Zero-point energy of ²⁷Al⁷⁹Br from local energies

The ¹Σ⁺ state of ²⁷Al⁷⁹Br, not rotating, is modelled in cm⁻¹ on the whole line by

H = −1.417 d²/dx² + V, V = 25080y² − 400y³ + 3000y⁴, y = 1 − e⁻ˣ < 1.

Here x = 1.3(r − 2.321) for a bond length r in Å, and the reduced mass 20.107 u gives the kinetic coefficient K = 1.417. V was fitted to CCSD(T)/def2-TZVPP energies from 2.09 to 2.71 Å (rms error 1 cm⁻¹ about its unrounded minimum) and made to keep a single well outside that range; the rounded numbers define H.

Enclose the lowest eigenvalue E₀, and test the spectroscopic formulas for ²⁷Al⁷⁹Br against it. All claims are about this model, not about experiment.

Bounds, including any figure marked "at least", are rounded outwards (lower ones down, upper ones up). Slacks and percentages come from the printed numbers.

Expanding, V = 25080(x² − 1.016x³ + 0.7269x⁴ + …). Perturbation theory then gives levels Y₀₀ + ωₑ(v + ½) − ωₑxₑ(v + ½)², with ωₑ = 2√(1.417·25080) = 377.032412, ωₑxₑ = 1.197329 and Dunham's constant Y₀₀ = 0.066308.

A Morse curve D(y − η)² has levels (2v + 1)√(KD)(1 − η) − K(v + ½)². With D = 25087.7 and η = 2.8×10⁻⁵, V minus that curve is about −1.967×10⁻⁵ + 1.405y − 7.7y² − 400y³ + 3000y⁴, which is at least −0.037 (lowest at y = −0.035). So

E₀ ≥ √(1.417·25087.7)·0.999972 − 1.417/4 − 0.037 ≥ 188.14.

For A = d/dx + W(y), H = K A†A + U with U = V − KW² + K(1 − y)dW/dy, so E₀ ≥ min U. A linear W repeats the Morse comparison. A term wy² in W would cancel the −400y³ at w ≈ −1.06, and keeps U bounded below for |w| < √(3000/1.417) = 46.0. Take

W = −0.50796 + 133.1y − 1.06y²,
U ≈ 188.2371 − 0.001485y − 21.54y² − 0.1623y³ + 2998y⁴.

U has minima 188.1985 at y = −0.060 and 188.1983 at y = 0.060, so E₀ ≥ 188.198. That removes 41% of the Morse bound's slack. It is still 0.085 under the best upper bound below, 188.2826381. In an uncertified grid solution the discarded K⟨A†A⟩ accounts for 0.00011 cm⁻¹, and the rest is the mean of U above the bound.

From above, take φ = exp(−132.69x − 133.2e⁻ˣ). Integrating by parts, 266.4⟨yⁿ⁺¹⟩ = (1.02 − n)⟨yⁿ⟩ + n⟨yⁿ⁻¹⟩, so ⟨y⟩ = 0.003829, ⟨y²⟩ = 0.00375404120, ⟨y³⟩ = 1.4935×10⁻⁵ and ⟨y⁴⟩ = 4.216424×10⁻⁵. The kinetic energy is 1.417·132.69/2, and

E₀ ≤ ⟨H⟩ ≈ 94.0108650 + 94.1513534 − 0.0059740 + 0.1264927, at most 188.282738.

The local energy Hφ/φ ≈ 188.376 + 3.775y − 60.75y² − 400y³ + 3000y⁴ has variance σ² = 0.12723. Also V ≥ 25100y² − 1, which puts E₁ above 561.5. Temple's inequality, E₀ ≥ ⟨H⟩ − σ²/(E₁ − ⟨H⟩), then lowers ⟨H⟩ by 0.12723/(561.5 − 188.282738) ≈ 0.0003409, to E₀ ≥ 188.282396.

Now multiply φ by a polynomial F(y). Any positive ψ gives Barta's bound E₀ ≥ min Hψ/ψ, which is the factorization with W = −ψ′/ψ; a linear program chooses F for it. Temple's bound uses the F of lowest energy (Ritz's). Each slack is the distance below 188.2826381, relative to the anharmonic shift |E₀ − ωₑ/2| = 0.234.

degree ≤ | Barta | slack | Temple | slack | Ritz (upper) | time
0 | 187.74 | 232% | 188.282396 | 0.10% | 188.282738 | 200 ms
2 | 188.13 | 65% | 188.28241 | 0.097% | 188.282722 | 400 ms
4 | 188.204 | 34% | 188.2826366 | 0.00064% | 188.2826384 | 500 ms
6 | 188.2808 | 0.79% | 188.2826380 | 4.3×10⁻⁵% | 188.2826381 | 700 ms
8 | 188.282575 | 0.027% | 188.2826380 | 4.3×10⁻⁵% | 188.2826381 | 2.3 s

Barta's certificate for degree ≤ 4 is F = 1 − 0.0019y + 0.05y² + 0.4y³ + 0.13y⁴. Its local energy dips to 188.2057 at y = −0.058 and 188.2044 at y = 0.056, while φ has an rms width of 0.061 in y. Sturm's theorem shows that neither F nor (H − 188.204)(Fφ)/φ has a root with y ≤ 1.

Barta's bound passes Temple's for φ alone at degree 8. For ²⁷Al⁷⁹Br the best enclosure is 188.2826380 ≤ E₀ ≤ 188.2826381 cm⁻¹. Hence ωₑ/2 = 188.516 is too high by at least 0.23, ωₑ/2 − ωₑxₑ/4 = 188.2169 is too low by at least 0.065 and ωₑ/2 − ωₑxₑ/4 + Y₀₀ = 188.283182 is too high by at least 0.00054.

Gaps and ratios use the printed bounds unless stated. Intermediate decimals and uncertified values are each rounded from full precision. The final lower bound is the table's at degree 6, and the worked certificates are lower rungs.